H₄³⁺ as a zigzag: a lower bound from the local energy of a combination of Slater functions

An electron moves around these fixed nuclei, with positions (x, y, z) in bohr:
  1: charge 1 at (3, 1.03, 0)
  2: charge 1 at (1.2, −0.6, 0)
  3: charge 1 at (−1.2, 0.6, 0)
  4: charge 1 at (−3, −1.03, 0)
E is the ground-state energy. In atomic units, without the constant repulsion between the nuclei, H = −∇²/2 + V, where V is the sum over the nuclei of −(charge)/(distance from the nucleus). Write Δ for ∇².
A variational calculation with many Gaussians gives E ≈ −1.6268 (computed). The task is to prove a lower bound without a basis set.

Terms that are alike share a coefficient, and are written as sums:
  Σ is over all the nuclei
  Σ_A is over nuclei 1 and 4
  Σ_B is over nuclei 2 and 3
  Σ_K is over the pairs (1, 2) and (4, 3), 2.4 apart
  Σ_L is over the pair (2, 3), 2.7 apart
Inside a sum, a is the electron's distance from the first nucleus and b from the second. So |∇a| = 1 and Δa = 2/a, and c = ∇a·∇b is the cosine of the angle between the directions to the two nuclei. Also r² = x² + y² + z².

For a positive function P, which may have cusps but no kink across a surface, the local energy of φ = P is
  W = Hφ/φ = V − ΔP/(2P).
For any state ψ, integration by parts gives ⟨ψ|H − W|ψ⟩ = ∫|∇ψ − ψ∇φ/φ|²/2 ≥ 0, so E ≥ inf W (Barta's inequality). If P is a linear combination of fixed functions, W ≥ a given bound is one linear constraint on the coefficients for each point, so the best bound comes from linear programs, and needs no integrals. Only a few constraints are active. Adding a multiple of f to P changes W at the rate ((V − W)f − Δf/2)/P. The sum of these rates, weighted by the active constraints' Lagrange multipliers, is the rate at which the best bound starts to change, so it gives the coefficient's sign. The exception is an f that outgrows P far away, as a negative coefficient would then make P negative. Limits are for ε → 0⁺. Where W diverges, the constraint is that its leading coefficient is not negative, and the rates are those of that coefficient. The rates use the printed coefficients. Multipliers and optimized values are only computed. The multipliers add up to 1, apart from those where W diverges, and negligible ones are left out. “Proved” means that P > 0 and W ≥ the bound were verified for all configurations by interval arithmetic on boxes, with 1/r as a coordinate far away, and with each pole bounded through its coefficient. Proved bounds are rounded down, and the gaps and their percentages come from the bounds and E as printed.

Far away, W tends to −k²/2 if P falls off as exp(−kr), so the bound can only approach E if k ≤ √(−2E) ≈ 1.80. Start with equal orbitals on all the nuclei, P = Σ(exp(−1.7a)). At a nucleus, W has a pole with coefficient 1.7/P minus the charge. For one nucleus of each kind:
  nucleus 1: P ≈ 1.017, coefficient 0.672
  nucleus 2: P ≈ 1.027, coefficient 0.655
No pole is negative, and E ≥ −2.34 is proved, which leaves a gap of 0.71 to the computed E. W is lowest at (0, 0, 0), 1.3 from nuclei 2 and 3, which is constraint (1).

Each new term comes from a scan of simple ones, with exponents and constants sized from the variational calculation. Every candidate in turn is added, with all the coefficients roughly optimized, and is set aside if that fails or makes them very large. One of the rest is picked by how close its bound comes to the computed E, with a penalty for a long formula. The other candidates shown are sampled afterwards, favouring those that gain, but leaving out any that beat it or nearly tie. Pairs of the candidates shown are tried too, though some may be skipped. A pair is kept only if it looks clearly better than those tried that include the term picked and have no tiny coefficient. The search also tries dropping a term that it added earlier. These tries are reported only when they are adopted.

Round 1. About 80 candidates are tried for a term βf, including these:
  f = Σ_L(exp(−1.7b)/(5 + a) + exp(−1.7a)/(5 + b)), Δf = Σ_L((−3.4/(a(5 + b)) + 2.89/(5 + b) − 2/(b(5 + b)²) + 3.4c/(5 + b)² + 2/(5 + b)³) exp(−1.7a) + (−3.4/(b(5 + a)) + 2.89/(5 + a) − 2/(a(5 + a)²) + 3.4c/(5 + a)² + 2/(5 + a)³) exp(−1.7b)).
  f = Σ_K((b² − a²) exp(−3b)), Δf = Σ_K((6a²/b − 18b − 9a² + 12ac + 9b²) exp(−3b)).
  f = z² exp(−3√(5 + r²)), Δf = (2 + 9r²z²/(5 + r²) + 3r²z²/((5 + r²)√(5 + r²)) − 21z²/√(5 + r²)) exp(−3√(5 + r²)).
  f = Σ_K(exp(−1.7b)/(1 + a)), Δf = Σ_K((−3.4/(b(1 + a)) + 2.89/(1 + a) − 2/(a(1 + a)²) + 3.4c/(1 + a)² + 2/(1 + a)³) exp(−1.7b)).
  f = Σ_B(a² exp(−1.7a)), Δf = Σ_B((6 − 10.2a + 2.89a²) exp(−1.7a)). It outgrows P far away, so β ≥ 0.
  f = Σ_K(exp(−1.36a − 0.34b)), Δf = Σ_K((−2.72/a − 0.68/b + 0.1156(17 + 8c)) exp(−1.36a − 0.34b)).
  f = Σ_L((a + b)² exp(−0.85a − 0.85b)), Δf = Σ_L((4(a + b)/a − 1.7(a + b)²/a + 4(a + b)/b − 1.7(a + b)²/b + 4(1 + c) − 6.8(1 + c)(a + b) + 1.445(1 + c)(a + b)²) exp(−0.85a − 0.85b)). It outgrows P far away, so β ≥ 0.
With all the coefficients optimized again:
  f | rate at (1) | best β | bound
  Σ_L(exp(−1.7b)/(5 + a) + exp(−1.7a)/(5 + b)) | 0.059 | 6.5 | −2.28
  Σ_K((b² − a²) exp(−3b)) | 2.0 | 0.057 | −2.25
  z² exp(−3√(5 + r²)) | −0.0057 | −3.4 | −2.31
  Σ_K(exp(−1.7b)/(1 + a)) | −0.054 | −0.39 | −2.31
  Σ_B(a² exp(−1.7a)) | 1.5 | 0.46 | −2.03
  Σ_K(exp(−1.36a − 0.34b)) | −0.033 | no gain (meaning under about 1% of what is left to gain)
  Σ_L((a + b)² exp(−0.85a − 0.85b)) | 1.3 | 0.48 | −2.11
Keep Σ_B(a² exp(−1.7a)), so that P = Σ(exp(−1.7a)) + β Σ_B(a² exp(−1.7a)).
With β = 0.5, E ≥ −2.04 is proved, which leaves a gap of 0.41.
At the optimum, the active constraint is:
  (1) (1.7, 0.1, 0), 0.86 from nucleus 2: multiplier 1

Round 2. About 80 candidates are tried for a term γf, including these:
  f = Σ_B(exp(−1.7a)/(1 + a)), Δf = Σ_B((−3.4/(a(1 + a)) + 2.89/(1 + a) − 2/(a(1 + a)²) + 3.4/(1 + a)² + 2/(1 + a)³) exp(−1.7a)).
  f = Σ_B(a³ exp(−1.7a)), Δf = Σ_B((12a − 13.6a² + 2.89a³) exp(−1.7a)). It outgrows P far away, so γ ≥ 0.
  f = Σ_A(exp(−3a)), Δf = Σ_A((9 − 6/a) exp(−3a)).
  f = Σ_B(a exp(−1.7a)), Δf = Σ_B((2/a − 6.8 + 2.89a) exp(−1.7a)).
With all the coefficients optimized again:
  f | rate at (1) | best γ | bound
  Σ_B(exp(−1.7a)/(1 + a)) | −0.11 | −0.38 | −1.99
  Σ_B(a³ exp(−1.7a)) | −0.74 | no gain
  Σ_A(exp(−3a)) | −0.058 | −0.32 | −2.01
  Σ_B(a exp(−1.7a)) | 0.37 | 0.48 | −1.97
Keep Σ_B(a exp(−1.7a)), so that P = Σ(exp(−1.7a)) + β Σ_B(a² exp(−1.7a)) + γ Σ_B(a exp(−1.7a)).
With γ = 0.5 and β = 0.4, E ≥ −1.98 is proved, which leaves a gap of 0.35.

Round 3. About 80 candidates are tried for a term δf, including these:
  f = Σ_K(exp(−1.5a − 1.5b)), Δf = Σ_K((−3/a − 3/b + 4.5 + 4.5c) exp(−1.5a − 1.5b)).
  f = Σ_K((a − b) exp(−1.7a)), Δf = Σ_K((2/a − 3.4(a − b)/a − 2/b + 3.4(c − 1) + 2.89(a − b)) exp(−1.7a)).
  f = Σ_B(a² exp(−6a)), Δf = Σ_B((6 − 36a + 36a²) exp(−6a)).
  f = Σ_K((a − b)² exp(−0.85a − 0.85b)), Δf = Σ_K((4(a − b)/a − 1.7(a − b)²/a − 4(a − b)/b − 1.7(a − b)²/b + 4(1 − c) + 1.445(1 + c)(a − b)²) exp(−0.85a − 0.85b)).
With all the coefficients optimized again:
  f | best δ | bound
  Σ_K(exp(−1.5a − 1.5b)) | 1.8 | −1.90
  Σ_K((a − b) exp(−1.7a)) | 0.098 | −1.87
  Σ_B(a² exp(−6a)) | 0.87 | −1.96
  Σ_K((a − b)² exp(−0.85a − 0.85b)) | −0.12 | −1.88
Keep Σ_K((a − b) exp(−1.7a)), so that P = Σ(exp(−1.7a)) + β Σ_B(a² exp(−1.7a)) + γ Σ_B(a exp(−1.7a)) + δ Σ_K((a − b) exp(−1.7a)).
With δ = 0.1, γ = 0.6 and β = 0.32, E ≥ −1.88 is proved, which leaves a gap of 0.25.
At the optimum, the active constraints are:
  (1) (0, 0, 0), 1.3 from nuclei 2 and 3: multiplier 0.79
  (2) (−0.99, 0.34, 0), 0.33 from nucleus 3: multiplier 0.18
  (3) (1.8, 0.7, 0), 1.2 from nucleus 1: multiplier 0.03

Round 4. So far k = 1.7. Try other values in P = Σ(exp(−ka)) + β Σ_B(a² exp(−ka)) + γ Σ_B(a exp(−ka)) + δ Σ_K((a − b) exp(−ka)), optimizing the coefficients for each:
  k = 1.2: −1.953
  k = 1.4: −1.917
  k = 1.5: −1.901
  k = 1.6: −1.885
  k = 1.7: −1.871
  k = 1.8: −1.859
Keep k = 1.8, so that P = Σ(exp(−1.8a)) + β Σ_B(a² exp(−1.8a)) + γ Σ_B(a exp(−1.8a)) + δ Σ_K((a − b) exp(−1.8a)).
With δ = 0.2, γ = 0.7 and β = 0.41, E ≥ −1.87 is proved, which leaves a gap of 0.24.

Round 5. About 80 candidates are tried for a term ηf, including these:
  f = Σ_L((a − b)² exp(−0.9a − 0.9b)), Δf = Σ_L((4(a − b)/a − 1.8(a − b)²/a − 4(a − b)/b − 1.8(a − b)²/b + 4(1 − c) + 1.62(1 + c)(a − b)²) exp(−0.9a − 0.9b)).
  f = Σ_L(exp(−0.9a − 0.9b)), Δf = Σ_L((−1.8/a − 1.8/b + 1.62(1 + c)) exp(−0.9a − 0.9b)).
  f = r² exp(−1.8√(2 + r²)), Δf = (6 + 3.24r⁴/(2 + r²) + 1.8r⁴/((2 + r²)√(2 + r²)) − 12.6r²/√(2 + r²)) exp(−1.8√(2 + r²)).
  f = z² exp(−1.8√(5 + r²))/(5 + r²), Δf = (2/(5 + r²) − 12.6z²/((5 + r²)√(5 + r²)) − 14z²/(5 + r²)² + 3.24r²z²/(5 + r²)² + 9r²z²/((5 + r²)²√(5 + r²)) + 8r²z²/(5 + r²)³) exp(−1.8√(5 + r²)).
  f = Σ_L(exp(−1.44a − 0.36b) + exp(−0.36a − 1.44b)), Δf = Σ_L((−2.88/a − 0.72/b + 0.1296(17 + 8c)) exp(−1.44a − 0.36b) + (−0.72/a − 2.88/b + 0.1296(17 + 8c)) exp(−0.36a − 1.44b)).
  f = Σ_K((b − a) exp(−1.8b)), Δf = Σ_K((−2/a + 2/b − 7.2 + 3.6a/b − 3.24a + 3.24b + 3.6c) exp(−1.8b)).
With all the coefficients optimized again:
  f | best η | bound
  Σ_L((a − b)² exp(−0.9a − 0.9b)) | −0.067 | −1.835
  Σ_L(exp(−0.9a − 0.9b)) | 0.41 | −1.826
  r² exp(−1.8√(2 + r²)) | −0.067 | −1.834
  z² exp(−1.8√(5 + r²))/(5 + r²) | −6.7 | −1.818
  Σ_L(exp(−1.44a − 0.36b) + exp(−0.36a − 1.44b)) | 0.28 | −1.824
  Σ_K((b − a) exp(−1.8b)) | −0.033 | −1.856
Keep z² exp(−1.8√(5 + r²))/(5 + r²), so that P = Σ(exp(−1.8a)) + β Σ_B(a² exp(−1.8a)) + γ Σ_B(a exp(−1.8a)) + δ Σ_K((a − b) exp(−1.8a)) + ηz² exp(−1.8√(5 + r²))/(5 + r²).
With η = −7, δ = 0.2, γ = 0.6 and β = 0.44, E ≥ −1.821 is proved, which leaves a gap of 0.19.
At the optimum, the active constraints are:
  (1) (0, 0, 0.61), 1.5 from nuclei 2 and 3: multiplier 0.42
  (2) (−1.6, −1.3, 0), 1.4 from nucleus 4: multiplier 0.24
  (3) (−0.9, 0.3, 0), 0.42 from nucleus 3: multiplier 0.22
  (4) (3.9, 2.3, 0), 1.6 from nucleus 1: multiplier 0.12

Round 6. About 80 candidates are tried for a term ζf, including these:
  f = Σ_L(b² exp(−1.8a) + a² exp(−1.8b)), Δf = Σ_L((6 − 3.6b²/a + 3.24b² − 7.2bc) exp(−1.8a) + (6 − 3.6a²/b + 3.24a² − 7.2ac) exp(−1.8b)).
  f = Σ_K((a + b) exp(−0.9a − 0.9b)), Δf = Σ_K((2/a − 1.8(a + b)/a + 2/b − 1.8(a + b)/b − 3.6(1 + c) + 1.62(1 + c)(a + b)) exp(−0.9a − 0.9b)).
  f = Σ_L(exp(−0.9a − 0.9b)/(a + b)), Δf = Σ_L((−1.8/(a(a + b)) − 1.8/(b(a + b)) + 1.62(1 + c)/(a + b) − 2/(a(a + b)²) − 2/(b(a + b)²) + 3.6(1 + c)/(a + b)² + 4(1 + c)/(a + b)³) exp(−0.9a − 0.9b)).
  f = Σ_K((a − b)² exp(−0.9a − 0.9b)), Δf = Σ_K((4(a − b)/a − 1.8(a − b)²/a − 4(a − b)/b − 1.8(a − b)²/b + 4(1 − c) + 1.62(1 + c)(a − b)²) exp(−0.9a − 0.9b)).
  f = Σ_K(ab exp(−0.9a − 0.9b)), Δf = Σ_K((2a/b + 2b/a − 1.8a(2 + c) − 1.8b(2 + c) + 2c + 1.62ab(1 + c)) exp(−0.9a − 0.9b)).
  f = exp(−1.8√(5 + r²)), Δf = (3.24r²/(5 + r²) + 1.8r²/((5 + r²)√(5 + r²)) − 5.4/√(5 + r²)) exp(−1.8√(5 + r²)).
  f = Σ_L((a − b) exp(−1.8a) + (b − a) exp(−1.8b)), Δf = Σ_L((2/a − 2/b − 7.2 + 3.6b/a + 3.24a − 3.24b + 3.6c) exp(−1.8a) + (−2/a + 2/b − 7.2 + 3.6a/b − 3.24a + 3.24b + 3.6c) exp(−1.8b)).
With all the coefficients optimized again:
  f | rates at (1), (2), (3), (4) | weighted sum | best ζ | bound
  Σ_L(b² exp(−1.8a) + a² exp(−1.8b)) | −2.7, −0.60, −3.7, −0.043 | −2.1 | −0.0083 | −1.808
  Σ_K((a + b) exp(−0.9a − 0.9b)) | −0.070, 0.37, −0.16, 0.27 | 0.057 | no gain
  Σ_L(exp(−0.9a − 0.9b)/(a + b)) | 0.057, −0.0099, 0.081, −0.00051 | 0.039 | 0.56 | −1.813
  Σ_K((a − b)² exp(−0.9a − 0.9b)) | −0.0938, −0.398, 0.569, 0.121 | 0.0048 | no gain
  Σ_K(ab exp(−0.9a − 0.9b)) | 0.056, 0.40, −0.40, 0.81 | 0.13 | no gain
  exp(−1.8√(5 + r²)) | 0.033, 0.0012, −0.015, −0.00083 | 0.011 | 2.6 | −1.814
  Σ_L((a − b) exp(−1.8a) + (b − a) exp(−1.8b)) | 1.0, 0.21, −0.17, 0.017 | 0.44 | 0.036 | −1.810
Some of their pairs, including the one that looked best, as ζf + κg:
  f | g | best ζ, κ | bound
  Σ_L(b² exp(−1.8a) + a² exp(−1.8b)) | Σ_K(ab exp(−0.9a − 0.9b)) | −0.012, 0.034 | −1.800
  Σ_L(exp(−0.9a − 0.9b)/(a + b)) | Σ_K((a − b)² exp(−0.9a − 0.9b)) | 0.70, −0.069 | −1.809
  Σ_K((a + b) exp(−0.9a − 0.9b)) | exp(−1.8√(5 + r²)) | 0.60, 11 | −1.736
  Σ_L(exp(−0.9a − 0.9b)/(a + b)) | exp(−1.8√(5 + r²)) | 0.42, 1.2 | −1.812
Keep Σ_K((a + b) exp(−0.9a − 0.9b)) and exp(−1.8√(5 + r²)), so that P = Σ(exp(−1.8a)) + β Σ_B(a² exp(−1.8a)) + γ Σ_B(a exp(−1.8a)) + δ Σ_K((a − b) exp(−1.8a)) + ηz² exp(−1.8√(5 + r²))/(5 + r²) + ζ Σ_K((a + b) exp(−0.9a − 0.9b)) + κ exp(−1.8√(5 + r²)).
With κ = 12, ζ = 0.6, η = −4, δ = 0.2, γ = 0.55 and β = 0.06, E ≥ −1.738 is proved, which leaves a gap of 0.11.

Round 7. About 80 candidates are tried for a term νf, including these:
  f = Σ_L(exp(−1.44a − 0.36b) + exp(−0.36a − 1.44b)).
  f = Σ_L(exp(−1.8b)/(5 + a) + exp(−1.8a)/(5 + b)), Δf = Σ_L((−3.6/(a(5 + b)) + 3.24/(5 + b) − 2/(b(5 + b)²) + 3.6c/(5 + b)² + 2/(5 + b)³) exp(−1.8a) + (−3.6/(b(5 + a)) + 3.24/(5 + a) − 2/(a(5 + a)²) + 3.6c/(5 + a)² + 2/(5 + a)³) exp(−1.8b)).
  f = y² exp(−3√(2 + r²)), Δf = (2 + 9r²y²/(2 + r²) + 3r²y²/((2 + r²)√(2 + r²)) − 21y²/√(2 + r²)) exp(−3√(2 + r²)).
  f = Σ_K(b² exp(−1.8a)), Δf = Σ_K((6 − 3.6b²/a + 3.24b² − 7.2bc) exp(−1.8a)).
With all the coefficients optimized again:
  f | best ν | bound
  Σ_L(exp(−1.44a − 0.36b) + exp(−0.36a − 1.44b)) | 0.49 | −1.715
  Σ_L(exp(−1.8b)/(5 + a) + exp(−1.8a)/(5 + b)) | 9.1 | −1.700
  y² exp(−3√(2 + r²)) | −2.2 | −1.729
  Σ_K(b² exp(−1.8a)) | 0.013 | −1.733
Keep Σ_L(exp(−1.8b)/(5 + a) + exp(−1.8a)/(5 + b)), so that P = Σ(exp(−1.8a)) + β Σ_B(a² exp(−1.8a)) + γ Σ_B(a exp(−1.8a)) + δ Σ_K((a − b) exp(−1.8a)) + ηz² exp(−1.8√(5 + r²))/(5 + r²) + ζ Σ_K((a + b) exp(−0.9a − 0.9b)) + κ exp(−1.8√(5 + r²)) + ν Σ_L(exp(−1.8b)/(5 + a) + exp(−1.8a)/(5 + b)).
With ν = 9, κ = 20, ζ = 1.86, η = −5, δ = 0.146, γ = 1.18 and β = 0.27, E ≥ −1.701 is proved, which leaves a gap of 0.074.

In all, P = Σ(exp(−1.8a)) + 0.27 Σ_B(a² exp(−1.8a)) + 1.18 Σ_B(a exp(−1.8a)) + 0.146 Σ_K((a − b) exp(−1.8a)) − 5z² exp(−1.8√(5 + r²))/(5 + r²) + 1.86 Σ_K((a + b) exp(−0.9a − 0.9b)) + 20 exp(−1.8√(5 + r²)) + 9 Σ_L(exp(−1.8b)/(5 + a) + exp(−1.8a)/(5 + b))
gives E ≥ −1.701. The gap is 4.6% of the binding energy, −E.